Lowest level of a polyomino of 16 squares with free, repulsive and attractive walls

· A B · · ·
· C D E F ·
· G H I J K
· L M · · ·
N O P · · ·

In the union of these 16 unit squares, a particle has the energy ∫|∇ψ|² + ∮αψ², so that ∂ψ/∂n + αψ = 0 on the boundary. Here α = −2 along the bottom of NOP and the top of EF; α = 2 along the left of ACGL, the right of F and the top of K; and α = 0 (free, or Neumann) on every other wall. Bound the lowest eigenvalue λ, in the continuum, and decide its sign. How does λ respond to a change of one wall?

Bounds are rounded outwards (lower ones down, upper ones up). Gaps come from the printed numbers.

A constant ψ gives λ ≤ (2×6 − 2×5)/16 = 1/8. Along a straight run of squares, the energy per unit probability is at least the lowest level of an interval with the same length and end coefficients.

direction | runs | length | α at the ends | level ≥
along x | AB, LM | 2 | 0, 2 | 0.399
along x | CDEF | 4 | 2, 2 | 0.399
along x | GHIJK | 5 | 0, 2 | 0.081
along x | NOP | 3 | 0, 0 | 0
along y | ACGLO, BDHMP | 5 | −2, 0 | −4.001
along y | EI, FJ | 2 | −2, 0 | −4.006
along y | K | 1 | 0, 2 | 1.159
along y | N | 1 | −2, 0 | −4.266

No square's two runs are cheaper than N's, so slicing gives λ ≥ −4.266.

From above, try a piecewise bilinear ψ with these corner values:

 ·  0  0  0  ·  ·  ·
 ·  0  0  0  0  0  ·
 ·  0  0  0  0  0  0
 ·  0  0  0  0  0  0
 4  2  2  2  ·  ·  ·
18 18 17 17  ·  ·  ·

Summed over A to P, ∫|∇ψ|² = (0 + 0 + 0 + 0 + 0 + 0 + 0 + 0 + 0 + 0 + 0 + 24 + 24 + 1360 + 1444 + 1350)/6 = 2101/3 and ∫ψ² = (0 + 0 + 0 + 0 + 0 + 0 + 0 + 0 + 0 + 0 + 0 + 48 + 48 + 4648 + 4144 + 3924)/36 = 3203/9. The integral of ψ² is 2758/3 where α = −2 and 4/3 where α = 2. So λ ≤ −10221/3203 ≤ −3.191.

Hersch's method gives each shared edge its own number p, and adds p∫ψ² over that edge to the energy on one side and −p∫ψ² on the other, which changes nothing in total. Each square then separates into intervals with these Robin coefficients at their ends (α at walls), and λ is at least the lowest square's level. The table gives each interval's two coefficients and its ground state, with rounded constants and coordinates measured within the square, and adds up the exact levels, each rounded down.

square | x ends: ground state | y ends: ground state | level ≥
A | (2, −0.52): sin(0.541x + 0.26) | (−2.03, 0): cosh(2.09(1−y)) | 0.292 − 4.380 = −4.088
B | (0.52, 0): cos(0.664(1−x)) | (−2.07, 0): cosh(2.13(1−y)) | 0.441 − 4.535 = −4.094
C | (2, 0.08): sin(1.13x + 0.51) | (−2.31, 2.03): cosh(2.31(1−y) + 1.4) | 1.272 − 5.350 = −4.078
D | (−0.08, −0.57): cosh(0.873x − 0.092) | (−1.83, 2.07): sinh(1.82(1−y) + 1.4) | −0.762 − 3.327 = −4.089
E | (0.57, 0.63): cos(1.04x − 0.50) | (−1.64, −2): cosh(2.28y − 0.91) | 1.088 − 5.185 = −4.097
F | (−0.63, 2): sin(0.275(1−x) + 0.14) | (0.48, −2): cosh(2.04y + 0.24) | 0.075 − 4.171 = −4.096
G | (2, −0.36): sin(0.766x + 0.37) | (−2.16, 2.31): sinh(2.16(1−y) + 1.7) | 0.586 − 4.658 = −4.072
H | (0.36, 2.26): sin(1.31(1−x) + 0.53) | (−2.4, 1.83): cosh(2.41(1−y) + 1.0) | 1.722 − 5.786 = −4.064
I | (−2.26, 1.88): cosh(2.26(1−x) + 1.2) | (0, 1.64): cos(1.02y) | −5.129 + 1.032 = −4.097
J | (−1.88, 2.24): sinh(1.87(1−x) + 1.2) | (0, −0.48): cosh(0.753y) | −3.505 − 0.568 = −4.073
K | (−2.24, 0): cosh(2.29(1−x)) | (0, 2): cos(1.08y) | −5.230 + 1.159 = −4.071
L | (2, 0.19): sin(1.19x + 0.54) | (−2.34, 2.16): cosh(2.34(1−y) + 1.6) | 1.419 − 5.484 = −4.065
M | (−0.19, 0): cosh(0.450(1−x)) | (−1.98, 2.4): sinh(1.97(1−y) + 1.2) | −0.203 − 3.891 = −4.094
N | (0, 0.18): cos(0.412x) | (−2, 0): cosh(2.07(1−y)) | 0.169 − 4.266 = −4.097
O | (−0.18, 0.09): cosh(0.331(1−x) + 0.28) | (−2, 2.34): sinh(1.99(1−y) + 1.3) | −0.110 − 3.977 = −4.087
P | (−0.09, 0): cosh(0.305(1−x)) | (−2, 1.98): cosh(2.00(1−y) + 2.6) | −0.093 − 4.002 = −4.095

Hence λ ≥ −4.097, set by E, I and N. Subdividing tightens this. Each row below uses the optimal p on its grid for the lower bound, and Rayleigh–Ritz with piecewise biquadratic functions for the upper one. The best trial state's kinetic energy is 3.77. Graded parts grow as 1:3:5:… from both ends.

parts per side | numbers p | functions | lower | upper | gap/kinetic energy | time
1 | 21 | 87 | −4.093 | −4.018 | 2.0% | 8 ms
2 equal | 106 | 301 | −4.088 | −4.074 | 0.37% | 20 ms
4 graded | 468 | 1113 | −4.0828 | −4.0796 | 0.085% | 60 ms
8 graded | 1960 | 4273 | −4.08141 | −4.08077 | 0.017% | 0.2 s
16 graded | 8016 | 16737 | −4.08104 | −4.08087 | 0.0045% | 1.1 s

The attraction pulls λ below zero, which the bilinear trial state is the first to prove.

With a single wall changed, the same two methods give these enclosures of λ, for seven of the twelve walls.

wall | α | lower | upper
bottom of NOP | −2 → 0 | −2.716 | −2.713
top of EF | −2 → 0 | −4.082 | −4.080
left of ACGL | 2 → 0 | −4.092 | −4.091
top of K | 2 → 0 | −4.082 | −4.080
right of F | 2 → 0 | −4.082 | −4.080
top of AB | 0 → ∞ | −4.082 | −4.080
left of N | 0 → ∞ | −3.736 | −3.735